Covering a molecule with small reduced density matrices: 12 electrons in 8 orbitals of nitrosyl chloride with its N–Cl bond stretched to 2.80 Å

Nitrosyl chloride (ClNO, SMILES O=NCl), with its N–Cl bond stretched from 1.79 to 2.80 Å. It lies in the xy plane. Bond lengths in Å: O–N 1.16. We keep 12 electrons in 8 delocalized RHF/cc-pVDZ orbitals, named by their main parts, and freeze the other 20. Filled in the mean field: 1 = s(Cl) + sp(N), 2 = s(Cl) − sp(N), 3 = πz(O–N), 4 = p(Cl), 5 = pz(Cl), 6 = σ(N–Cl). Empty: 7 = σ*(O–N–Cl), 8 = πz*(O–N).

H = Σ h_pq E_pq + ½ Σ (pq|rs)(E_pq E_rs − δ_qr E_ps), where E_pq = a_p†a_q + b_p†b_q, and a and b annihilate up and down electrons. Our bounds are for this finite model, defined by these rounded integrals, with h_pq = h_qp, (pq|rs) = (qp|rs) = (rs|pq) and all others zero. Repulsion integrals under 12 were replaced by their mean field. All energies are in millihartree.
h11 = −4665, h22 = −4620, h33 = −3739, h44 = −4184, h55 = −4182, h66 = −4162, h77 = −3942, h88 = −3658, h12 = −271, h16 = −66, h26 = −20, h27 = 183, h38 = 369, h46 = −8, h47 = −29, h58 = −10, h67 = 195
(11|11) = 435, (11|22) = 439, (11|33) = 300, (11|44) = 362, (11|55) = 361, (11|66) = 376, (11|77) = 389, (11|88) = 371, (22|22) = 448, (22|33) = 312, (22|44) = 350, (22|55) = 349, (22|66) = 369, (22|77) = 399, (22|88) = 389, (33|33) = 623, (33|44) = 164, (33|55) = 161, (33|66) = 236, (33|77) = 456, (33|88) = 578, (44|44) = 512, (44|55) = 457, (44|66) = 394, (44|77) = 246, (44|88) = 175, (55|55) = 516, (55|66) = 394, (55|77) = 243, (55|88) = 173, (66|66) = 407, (66|77) = 322, (66|88) = 264, (77|77) = 493, (77|88) = 497, (88|88) = 623
(12|12) = 242, (13|13) = 15, (14|14) = 58, (15|15) = 58, (16|16) = 62, (17|17) = 46, (18|18) = 40, (23|23) = 17, (24|24) = 55, (25|25) = 55, (26|26) = 54, (27|27) = 53, (28|28) = 46, (37|37) = 13, (38|38) = 181, (45|45) = 28, (46|46) = 24, (56|56) = 22, (67|67) = 117, (78|78) = 21
(11|12) = −45, (11|16) = 12, (11|26) = 16, (11|27) = −21, (11|38) = −86, (22|12) = −65, (22|26) = 16, (22|27) = −12, (22|38) = −94, (22|67) = 23, (33|12) = −142, (33|26) = 31, (33|38) = 72, (33|46) = −16, (33|47) = −25, (33|58) = −21, (33|67) = 128, (44|12) = 162, (44|26) = −23, (44|27) = −18, (44|38) = −15, (44|46) = 15, (44|47) = 25, (44|58) = 16, (44|67) = −108, (55|12) = 164, (55|26) = −23, (55|27) = −18, (55|38) = −15, (55|46) = 13, (55|47) = 21, (55|58) = 19, (55|67) = −110, (66|12) = 68, (66|16) = 12, (66|27) = −15, (66|38) = −37, (66|67) = −60, (77|12) = −132, (77|26) = 28, (77|27) = −15, (77|38) = −43, (77|46) = −16, (77|47) = −21, (77|67) = 107, (88|12) = −203, (88|26) = 41, (88|38) = −34, (88|46) = −18, (88|47) = −28, (88|58) = −20, (88|67) = 148
(12|26) = −42, (12|38) = 73, (12|46) = 17, (12|47) = 28, (12|58) = 18, (12|67) = −148, (13|18) = −24, (13|23) = −16, (13|28) = 26, (14|24) = 55, (15|25) = 56, (16|26) = 29, (16|27) = −47, (17|26) = −38, (17|27) = −24, (18|23) = 25, (18|28) = −42, (23|28) = −27, (26|38) = −12, (26|67) = 28, (38|67) = −25, (46|67) = −12, (47|67) = −21, (58|67) = −13

We want to raise a lower bound on the energy E of the lowest singlet by treating small clusters of orbitals exactly. Which clusters should they be, and how much does it matter that they agree where they overlap? The variational 2-RDM (two-electron reduced density matrix) lower bound, or bootstrap, is a semidefinite program. Its unknowns are the one- and two-body moments (expectation values), and it minimizes ⟨H⟩ under conditions that the true state meets. The moments that it finds, the minimizer, need not be those of any state. They can be taken real, and averaged over spin rotations and the changes of orbitals' signs that leave H unchanged. We start with the sum rules ⟨N⟩ = 12, ⟨E_pq N⟩ = 12⟨E_pq⟩ and ⟨S²⟩ = 0, and with ⟨O†O⟩ ≥ 0 for every O that removes two electrons (the P condition), adds two (Q) or moves one (G). At each step we try several further conditions, and keep the cheapest that gains at least nine tenths as much as the best.

For orbital 1, say, n1 = E11, m1 = 2 − n1, S1 is its spin, and z1, s1 and d1 project on zero, single and double occupation. A configuration lists the number of electrons in each orbital. The upper bound comes from a truncated configuration-interaction (CI) trial state, here multireference CISD (up to two electrons moved from 22222200, 22222020 or 22222110), at −29535.317. Its main configurations, with their weights rounded down, are 22222200 79.1%, 22222020 9.7%, 22222110 6.4%, 22022202 3.1%, 22022022 0.39%, 22212120 0.23%. We build several such states with the help of full CI, which is affordable here, and pick one with a small error. Full CI also guides the search, by showing how much is left to gain. Numbers are computed in floating point unless they are called proved. Proved bounds are rounded outwards. Unproved energies and gains can be off by 1 in their last digit, as we round them so that they add up. Working uses the printed numbers, an expectation value given without working uses the unrounded moments, and a 0 may be a small number rounded.

Step 1. P, Q and G give −29538.774, which leaves a gap of 3.457. We show a few of the moments, rounded, in units of 10⁻⁴. We mostly pick ones that differ a lot from the trial state's, or that a test below depends on.
moment | meaning | trial state | minimizer
z3 | πz(O–N) empty | 370 | 395
m3n7 | holes in πz(O–N) times electrons in σ*(O–N–Cl) | 205 | 1383
n7n8 | electrons in σ*(O–N–Cl) times electrons in πz*(O–N) | 226 | 1467
S3·S6 | spin correlation of πz(O–N) and σ(N–Cl) | 0 | 32
S3·S7 | spin correlation of πz(O–N) and σ*(O–N–Cl) | 0 | −28
E21 | an electron from orbital 1 to orbital 2 | 53 | 83
E76 | an electron from σ(N–Cl) to σ*(O–N–Cl) | 2151 | 2044
Against the trial state, the minimizer changes the terms of H that move no electrons by +13.44. Among the others, it saves most on moving an electron from σ(N–Cl) to σ*(O–N–Cl) (−7.00), then an electron from orbital 1 to orbital 2 (−3.34), then two electrons from πz(O–N) and σ(N–Cl) to σ*(O–N–Cl) and πz*(O–N) (−2.11).
With K = n7 + n8 electrons excited, ⟨K(K − 1)⟩/⟨K⟩ would be 1 for double excitations alone. It is 0.94 in the trial state and 1.54 in the minimizer, whose excitations come in larger bunches.

Erdahl's T1 condition is ⟨O†O + OO†⟩ ≥ 0 for any sum O of products of three annihilators. The three-body terms cancel. T2 is like T1, but for products of a creator followed by two annihilators. The negative eigenvalues of the whole T1 matrix, over spin orbitals, add up to −1053 in those units, with most weight on products of the orbitals 377 (28%), 668 (21%), 678 (8%) and 378 (7%). Those of T2 add up to −9416, led by 6†37 (13%), 7†68 (11%), 7†67 (4%) and 6†67 (3%).

To find the numbered tests, we scan thousands of simple inequalities at the minimizer, and pick a few that it breaks, favouring short ones with a large estimated gain.

(1) W = S3·S8 − S3·S6 vanishes unless πz(O–N) has an unpaired electron. If only orbital 8 has one too, W ≥ −¾, and if only 6 has, W ≥ −¼. If both have, W is 0 in the quartet and ±½√3 in the doublets. So, rounding down, W ≥ −⅞ s3.
⟨⅞ s3 + S3·S8 − S3·S6⟩ = ⅞(19) + (−15) − 32 ≈ −30, which is impossible. The trial state gives 1.1.

(2) The spin of πz(O–N) can't pair fully with σ*(O–N–Cl) and πz*(O–N) at once. They have spin j ≤ 1, and its product with a spin ½ is at least −(j + 1)/2. So S3·(S7 + S8) ≥ −s3.
⟨s3 + S3·S7 + S3·S8⟩ = 19 + (−28) + (−15) = −24, which is impossible. The trial state gives 2.5.

We can ask that a few orbitals have a positive reduced density matrix, with only the electron numbers and spins that the other orbitals can complete. Its higher moments are new unknowns, shared with any other condition on those orbitals.
A condition's cost is its number of Lagrange multipliers: one for an equation or inequality, and r(r + 1)/2 for each spin block with r rows, which makes 6304 for P, Q and G. Its least eigenvalue is that of its matrix at the current minimizer, in the moments' units, with a row for each distinct product of operators. Its gain is the rise in the bound when we add it and solve again. A density matrix has a row for each allowed state. Higher moments are chosen to make the least eigenvalue as large as possible, even where kept conditions share them.
We rank the small sets of orbitals by an estimate of their gain, and try the leading ones and a few others.
condition | cost | least eigenvalue | gain
density matrix of {2,4,8} | 91 | 0.06 | 0.000
density matrix of {3,6,7} | 91 | −24 | 0.270
density matrix of {3,6,8} | 91 | −21 | 0.260
density matrix of {3,7,8} | 91 | −27 | 0.295
density matrix of {6,7,8} | 91 | −28 | 0.317
We keep the density matrix of {6,7,8}, and the gap falls to 3.140.

T2′ extends T2 by letting each of its two squares add its own single annihilators, on any of the same orbitals, to O. Braces limit O to some orbitals. Doublet or quartet limits O to that spin.
How much of that density matrix was needed? Each of these follows from it, and is tried in its place.
condition | cost | least eigenvalue | gain | part of its gain
T1 on {6,7,8} | 37 | −157 | 0.095 | 30%
quartet T2 on {6,7,8} | 45 | −173 | 0.107 | 34%
density matrices of {6,7}, {6,8} and {7,8} | 45 | −4.7 | 0.003 | 1%
T2′ on {6,7,8} | 606 | −263 | 0.129 | 41%
T1 on {6,7,8} plus T2′ on {6,7,8} | 643 | – | 0.129 | 41%

Step 2. The unit is now 10⁻⁵.
moment | meaning | trial state | minimizer
m5 | holes in pz(Cl) | 56 | 1098
z3 | πz(O–N) empty | 3695 | 3895
S3·S8 | spin correlation of πz(O–N) and πz*(O–N) | −71 | −172
S5·S8 | spin correlation of pz(Cl) and πz*(O–N) | −28 | −640
E76 | an electron from σ(N–Cl) to σ*(O–N–Cl) | 21507 | 18882
⟨K(K − 1)⟩/⟨K⟩ is 1.09, against 0.94 in the trial state.

(3) An odd number of electrons in πz*(O–N) leaves a net spin. With Y = n8 − 1 and T = 2 S3 + S8, Y + 2Tz is odd, so its square is at least 1, and averaging over rotations gives 3Y² + 4T² ≥ 3.
⟨Y²⟩ = ⟨1 − n8 + 2 d8⟩ = 100000 − 9774 + 2(4298) = 98822
⟨T²⟩ = ⟨3 s3 + ¾ s8 + 4 S3·S8⟩ = 3(198) + ¾(1179) + 4(−172) ≈ 790
⟨3Y² + 4T² − 3⟩ = 3(98822) + 4(790) − 300000 = −374, which is impossible. The trial state gives 16.2.

An independent density matrix keeps its higher moments to itself, which matters only if it has two or more orbitals in common with another.
condition | cost | least eigenvalue | gain if independent | gain
density matrix of {3,8} | 15 | −6.5 | – | 0.015
density matrix of {1,2,7} | 91 | −19 | – | 0.151
density matrix of {1,3,8} | 91 | −7.4 | – | 0.138
density matrix of {2,3,8} | 91 | −12 | – | 0.203
density matrix of {3,5,7} | 91 | −3.0 | – | 0.001
density matrix of {3,6,7} | 91 | −47 | 0.022 | 0.023
density matrix of {3,7,8} | 91 | −25 | 0.066 | 0.067
We keep the density matrix of {2,3,8}, and the gap falls to 2.937.

Step 3.
moment | meaning | trial state | minimizer
m5 | holes in pz(Cl) | 56 | 941
z2 | orbital 2 empty | 174 | 261
S1·S2 | spin correlation of orbital 1 and orbital 2 | −166 | −245
S5·S8 | spin correlation of pz(Cl) and πz*(O–N) | −28 | −498
E76 | an electron from σ(N–Cl) to σ*(O–N–Cl) | 21507 | 19373

The negative eigenvalues of T1 add up to −2123, led by 388 (21%), 378 (16%), 588 (13%) and 677 (6%). Those of T2 add up to −28160, led by 8†38 (5%), 3†38 (5%), 3†37 (5%) and 3†36 (4%).

(4) An odd number of electrons in σ(N–Cl) leaves a net spin. With Y = m6 − 1 and T = 2 S1 + 2 S2 + S6, Y + 2Tz is odd, so 3Y² + 4T² ≥ 3.
⟨Y²⟩ = ⟨1 − m6 + 2 z6⟩ = 100000 − 26800 + 2(9785) = 92770
⟨T²⟩ = ⟨3 s1 + 3 s2 + ¾ s6 + 8 S1·S2 + 4 S1·S6 + 4 S2·S6⟩ = 3(392) + 3(463) + ¾(7231) + 8(−245) + 4(−82) + 4(−128) ≈ 5188
⟨3Y² + 4T² − 3⟩ = 3(92770) + 4(5188) − 300000 = −938, which is impossible. The trial state gives 168.

condition | cost | least eigenvalue | gain if independent | gain
density matrix of {1,2,6} | 91 | −5.1 | – | 0.031
density matrix of {1,2,7} | 91 | −19 | – | 0.159
density matrix of {1,3,8} | 91 | −3.4 | 0.034 | 0.034
density matrix of {2,6,7} | 91 | −12 | 0.105 | 0.119
density matrix of {3,5,6} | 91 | −18 | – | 0.009
We keep the density matrix of {1,2,7}, and the gap falls to 2.778.

Step 4. The unit is now 10⁻⁴.
moment | meaning | trial state | minimizer
m5 | holes in pz(Cl) | 6 | 91
n7n8 | electrons in σ*(O–N–Cl) times electrons in πz*(O–N) | 226 | 502
S5·S8 | spin correlation of pz(Cl) and πz*(O–N) | −3 | −49
E21 | an electron from orbital 1 to orbital 2 | 53 | 80
E76 | an electron from σ(N–Cl) to σ*(O–N–Cl) | 2151 | 1925
Against the trial state, the minimizer changes the terms of H that move no electrons by +8.54. Among the others, it saves most on moving an electron from σ(N–Cl) to σ*(O–N–Cl) (−3.55), then an electron from orbital 1 to orbital 2 (−3.11), then two electrons from πz(O–N) and σ(N–Cl) to σ*(O–N–Cl) and πz*(O–N) (−2.21).

condition | cost | least eigenvalue | gain if independent | gain
density matrix of {1,3,8} | 91 | −0.39 | 0.041 | 0.041
density matrix of {2,6,7} | 91 | −1.0 | 0.035 | 0.052
density matrix of {2,7,8} | 91 | −0.14 | 0.004 | 0.223
density matrix of {3,5,8} | 91 | −0.52 | 0.013 | 0.015
density matrix of {3,6,7} | 91 | −2.3 | 0.015 | 0.018
We keep the density matrix of {2,7,8}, and the gap falls to 2.555.

In one more step we solve with 6 conditions, but the one that we would keep narrows the gap by only 2%. We stop without it.

These four additions cost 364. Leaving out each addition in turn would lose 0.373, 0.334, 0.179 and 0.223. For comparison, P, Q and G would leave 3.062 with all of T1 at a cost of 15792, or 0.799 with all of T2′ at a cost of 164856.

For the conditions that we kept, the Lagrange multipliers write H as a constant plus terms with nonnegative expectation values (a sum-of-squares certificate, too long to print). Rounding them and the trial state, checking in exact arithmetic and rounding the result outwards proves −29537.872 ≤ E ≤ −29535.316.
Evaluating the certificate in the trial state shows where the remaining gap is, rounded so as to add up: 0.082 in P, 0.691 in Q, 1.409 in G, 0.144 in the density matrix of {6,7,8}, 0.138 in the density matrix of {2,3,8}, 0.022 in the density matrix of {1,2,7} and 0.069 in the density matrix of {2,7,8}. Full CI gives −29535.853, so 0.536 of the gap is the trial state's own error.